Hydrogen in a hard sphere with a field gradient and an electric field

In atomic units and without spin, H = ½p² − 1/r − 0.01(2z² − x² − y²) + 0.1z in the continuum ball r < 4, with ψ = 0 at its wall. Enclose E, the lowest level with L_z = 0. Levels are counted within that sector.

Bounds are rounded outwards (lower ones and floors down, upper ones up). Gaps come from the printed numbers.

Split off U = −0.01(2z² − x² − y²) + 0.1z, which is at least −0.32 − 0.4 = −0.72 in the ball. The rest separates, and local energies bound its first levels:
level | orbital | at least | with U = −0.72
1 | 1s | −0.4833 | −1.2033
2 | 2p | 0.1435 | −0.5765
3 | 2s | 0.4202 | −0.2998
4 | 3d | 0.6213 | −0.0987
5 | 4f | 1.1430 | 0.4230

Try f = (4 − r)Y(0, 0), where Y(ℓ, m) are normalized spherical harmonics with Condon–Shortley signs.
  (2z² − x² − y²)Y(0, 0) = r²[(2√5/5)Y(2, 0)], and ⟨r²⟩ = 32/7.
  zY(0, 0) = r[(√3/3)Y(1, 0)], and ⟨r⟩ = 2.
With ⟨½p²⟩ = 5/16 and ⟨1/r⟩ = 5/8, E ≤ 0.3125 − 0.625 ≤ −0.3125, and the variance is 0.1935. Temple's bound E ≥ ⟨H⟩ − variance/(ρ − ⟨H⟩) needs a floor ρ under level 2 but above ⟨H⟩, and −0.5765 is too low.

To raise it, replace U by sU − 0.72(1 − s), so that every level rises with s. A floor ρ for one level then stays valid at larger s. There, each negative root of (H − ρ)v = μ(H − ρ)²v in a basis gives a floor ρ + 1/μ for one of the levels below (Lehmann). With 105 polynomials, and each s chosen beforehand from their Ritz values:
s | floor used | new floors, from level 1 | seconds, given the matrices
0.7 | 0.4230 for level 5 | −0.7062, −0.1290, 0.2117, 0.3773 | 0.005
0.9 | 0.3773 for level 4 | −0.5670, −0.0105, 0.3608 | 0.005
1 | 0.3608 for level 3 | −0.4980, 0.0475 | 0.005
With ρ = 0.0475 as the floor for level 2, the single function f gives E ≥ −0.31250 − 0.1935/0.36 ≥ −0.85. Three orthogonal functions, each normalized, do better:
function | row of H | row of H² | coefficient
(4 − r)Y(0, 0) | −0.313, 0.331, 0.123 | 0.2911, 0.0127, 0.0003 | 5
(4 − r)(r − 2)Y(0, 0) | 0.331, 0.438, 0.082 | 0.0127, 0.9515, 0.1238 | −1
r(4 − r)Y(1, 0) | 0.123, 0.082, 0.165 | 0.0003, 0.1238, 0.2256 | −1
That mixture has ⟨H⟩ ≈ −11.598/27 ≈ −0.4296, ⟨H²⟩ ≈ 8.5722/27 ≈ 0.31749 and variance 0.1329, so −0.71 ≤ E ≤ −0.42.

Lehmann's lower bound is Temple's for the best mixture. Here it and Ritz's upper bound use polynomials in r, x, y and z that vanish at the wall, and Δ ≈ 0.546 is the distance to level 2.
degree | functions | Lehmann from 0.0475 | Ritz | gap/Δ | seconds, given the matrices
1 | 1 | −0.85 | −0.31 | 0.99 | 0.004
2 | 3 | −0.71 | −0.44 | 0.49 | 0.004
3 | 6 | −0.587 | −0.491 | 0.18 | 0.004
4 | 10 | −0.5070 | −0.4975 | 0.017 | 0.004
5 | 15 | −0.49848 | −0.49796 | 9.5e-4 | 0.005
7 | 28 | −0.49798297 | −0.49798220 | 1.4e-6 | 0.004
9 | 45 | −0.49798222005 | −0.49798221934 | 1.3e-9 | 0.006
The first floor, −0.5765, is below E itself.

The best function has ⟨2z² − x² − y²⟩ ≈ 0.375 (f has 0) and ⟨z⟩ ≈ −0.285 (f has 0), and its largest weights are 0.9742 on Y(0, 0), 0.0237 on Y(1, 0), 0.0020 on Y(2, 0), 6.8e-5 on Y(3, 0) and 2.8e-6 on Y(4, 0) (uncertified).

Scaling the applied fields:
factor | steps in s | level 2's floor before | after | lower | upper
0.1 | 1 | 0.0715 | 0.1388 | −0.483394 | −0.483393
0.3 | 1 | −0.0725 | 0.1260 | −0.484448 | −0.484446
0.7 | 2 | −0.3605 | 0.0659 | −0.490104 | −0.490103
1 | 3 | −0.5765 | 0.0475 | −0.497983 | −0.497982
1.3 | 3 | −0.7925 | 0.0014 | −0.509679 | −0.509678